An electron outside a charged metal sphere

The sphere has radius a = 30 and charge 2, and the electron has ℓ = 4. At height z, with the centrifugal term included, v = 0.25/z − 0.25/(z + 60) − 25/(z + 30)² + 2/(z + 30). In atomic units H = −½ d²/dz² + V on the continuum z > 0, with a hard wall at 0 and V = −v. Enclose E, the lowest level.

Bounds are rounded outwards (lower ones down, upper ones up). Gaps and percentages come from the printed numbers.

Near 0, v ≈ 0.25/z + 5/144, and far out v ≈ 2/(z + 30) − 10/(z + 30)² + 13500/(z + 30)⁴.

The positive function ψ = z (z + 60)^(6) exp(−0.35z) has
  Hψ/ψ = V − 0.06125 + 0.25/z + 2.2/(z + 60) − 15/(z + 60)².
Interval arithmetic shows that this exceeds −0.0641 everywhere, so by Barta's theorem E does too.
Some values, each from the unrounded v:
z | z·v | V | Hψ/ψ
0.2 | 0.257 | −1.28 | −0.0635
0.6 | 0.271 | −0.451 | −0.0636
1 | 0.284 | −0.284 | −0.0636
3 | 0.351 | −0.117 | −0.0638
4 | 0.383 | −0.0958 | −0.0638
6 | 0.445 | −0.0741 | −0.0638
9 | 0.531 | −0.0590 | −0.0637
10 | 0.558 | −0.0558 | −0.0637
30 | 0.958 | −0.0319 | −0.0623

Temple's E ≥ ⟨H⟩ − variance/(ρ − ⟨H⟩) needs a floor ρ under all but one level. Counting nodes in a staircase below V gives ρ = −0.0351. The trial φ = z (1 + 0.04z)exp(−0.29z) has Hφ = z (−0.02885 − 0.001682z)exp(−0.29z) + (V + 0.25/z)φ, so ⟨H⟩ ≈ 0.03308 − 0.09684 = −0.06376, the first term being kinetic, with variance 1.08e-7. Subtracting 1.08e-7/0.0287 gives E ≥ −0.06377.

Lehmann's and Ritz's bounds from z (1 + (α − 0.25)z)exp(−αz), with a geometric sequence of α chosen afresh in each row. The moments (uncertified) are Ritz's, and the variance is that of the mixture with the highest Temple bound. Gaps are relative to the binding at the best upper bound.
functions | first α | ratio | ⟨z⟩ | ⟨v⟩ | variance | lower | upper | gap/binding | seconds, given the α
1 | 0.29 | – | 5.79 | 0.0968 | 1.1e-7 | −0.0637637 | −0.0637598 | 6.1e-5 | 0.01
2 | 0.24 | 1.2 | 5.73 | 0.0974 | 7.5e-8 | −0.06376361 | −0.06376289 | 1.1e-5 | 0.02
3 | 0.24 | 1.2 | 5.73 | 0.0973 | 1.2e-9 | −0.0637632898 | −0.0637632847 | 8.0e-8 | 0.02

So −0.0637632898 ≤ E ≤ −0.0637632847. Half of the variance comes from z < 14 with one function, and from z < 19 with 3. Relative to the binding energy, the earlier lower bound falls short of the best upper one by 0.53% (Barta). The state is bound by about 1740 meV, 0.30 nm above the wall on average.

Some low levels:
level | lower | upper
1 | −0.063764 | −0.063763
2 | −0.034607 | −0.034606
3 | −0.024959 | −0.024958
4 | −0.019456 | −0.019455